Six quantum particles joined as a network of 12 bonds: bounds from springs

Six distinguishable particles of mass 1 move in the two-dimensional continuum at zero total momentum. They are bonded along 12, 13, 14, 16, 23, 24, 25, 26, 34, 35, 45, 56, and H = Σpᵢ²/2mᵢ + Σ_bonds v(r), with ħ = 1. Bound the ground-state energy E for v = −1/r and v = r.

Bounds are rounded outwards (lower ones down, upper ones up), and the constants in their formulas in the safe direction. Percentages come from the printed numbers.

If the kinetic energy is at least Σap², with each p conjugate to its bond, then E is at least the sum of the lowest levels e(a) of ap² + v. The naive split divides each particle's 1/2m equally among its bonds. Any springs kr²/2 on the bonds give a split that wastes nothing: if their ground state has ⟨r²⟩ = D on a bond, then a = kD²/2 and p = Σₗ⟨rₗ·r⟩pₗ/⟨r²⟩ (optimized Hall–Post). In the tables D, a and e are rounded down in turn, and sums count each bond of a row. For k = 1 the normal modes' z = ω² solve (z − 3)(z − 4)(z − 5)(z − 6)² = 0, and are 3, 4, 5, 6, 6, so Σω = ΣD ≈ 10.87.
bonds | naive a | D | a
12, 25 | 1/8 + 1/10 = 9/40 | 0.862372 | 0.371842
13, 14, 35, 45 | 1/8 + 1/8 = 1/4 | 0.910038 | 0.414084
16, 56 | 1/8 + 1/6 = 7/24 | 0.975107 | 0.475416
23, 24 | 1/10 + 1/8 = 9/40 | 0.864162 | 0.373387
26 | 1/10 + 1/6 = 4/15 | 0.929231 | 0.431735
34 | 1/8 + 1/8 = 1/4 | 0.894427 | 0.399999

For v = −1/r, scaling gives e(a) = −1/a. The best springs obey k ∝ 1/D^(3/2), solved by iteration (0.05 s) and rounded.
bond | naive e | e at k = 1 | tuned k | D | a | e
12 (×2) | −4.445 | −2.690 | 0.97 | 0.90203 | 0.39462 | −2.535
13 (×4) | −4.000 | −2.415 | 0.89 | 0.95978 | 0.40992 | −2.440
16 (×2) | −3.429 | −2.104 | 0.72 | 1.10306 | 0.43802 | −2.284
23 (×2) | −4.445 | −2.679 | 1 | 0.88607 | 0.39256 | −2.548
26 | −3.750 | −2.317 | 0.8 | 1.03122 | 0.42536 | −2.351
34 | −4.000 | −2.501 | 0.93 | 0.92847 | 0.40085 | −2.495
Summing over bonds gives E ≥ −48.388 (naive), −29.424 (k = 1) and −29.340 (tuned k). Parabolas α + 2.06 kr²/2 that touch v lie above it, so envelope theory gives Σα + Σω ≤ −21.995 + 10.216 × √2.06, and E ≤ −7.332. A Gaussian with variances sD has ⟨H⟩ ≤ 2.5540/s − 15.340/√s, so E ≤ −23.034 at s = 0.111. Write it as exp(−ρ²/4s). Any function of this hyperradius ρ sees at most −1.0216∇² − 44.761/ρ in 10 dimensions, the operator that reproduces those terms, so E ≤ −24.212. A sum of 50 Gaussians reaches −25.777 (11 s).
Thus −29.340 ≤ E ≤ −25.777. Relative to the best upper bound, the three splits fall short by 88%, 14% and 14%, and the envelope misses by 72%. Tuning the springs closes 2% of the gap left at k = 1.

For v = r, scaling gives e(a) ≥ 1.73721 a^(1/3). The best springs obey k ∝ 1/√D, solved by iteration (0.06 s) and rounded.
bond | naive e | e at k = 1 | tuned k | D | a | e
12 (×2) | 1.056 | 1.249218 | 1 | 0.870164 | 0.378592 | 1.256732
13 (×4) | 1.094 | 1.294837 | 0.97 | 0.922118 | 0.412396 | 1.293075
16 (×2) | 1.152 | 1.355845 | 0.93 | 1.001569 | 0.466460 | 1.347277
23 (×2) | 1.056 | 1.250946 | 1 | 0.869100 | 0.377667 | 1.255708
26 | 1.118 | 1.312979 | 0.96 | 0.948435 | 0.431773 | 1.313018
34 | 1.094 | 1.279986 | 0.98 | 0.903507 | 0.399999 | 1.279986
Summing over bonds gives E ≥ 13.116 (naive), 15.484331 (k = 1) and 15.484738 (tuned k). Parabolas α + 1.1 kr²/2 that touch v lie above it, so envelope theory gives Σα + Σω ≤ 5.608 + 10.716 × √1.1, and E ≤ 16.848. A Gaussian with variances sD has ⟨H⟩ ≤ 2.67881/s + 14.4097 √s, so E ≤ 15.543 at s = 0.517. Functions of its hyperradius see at most −1.07153∇² + 4.67191 ρ in 10 dimensions, so E ≤ 15.526. A sum of 50 Gaussians reaches 15.513 (14 s).
Thus 15.484738 ≤ E ≤ 15.513. Relative to the best upper bound, the three splits fall short by 15%, 0.18% and 0.18%, and the envelope misses by 8.6%. Tuning the springs closes 1% of the gap left at k = 1.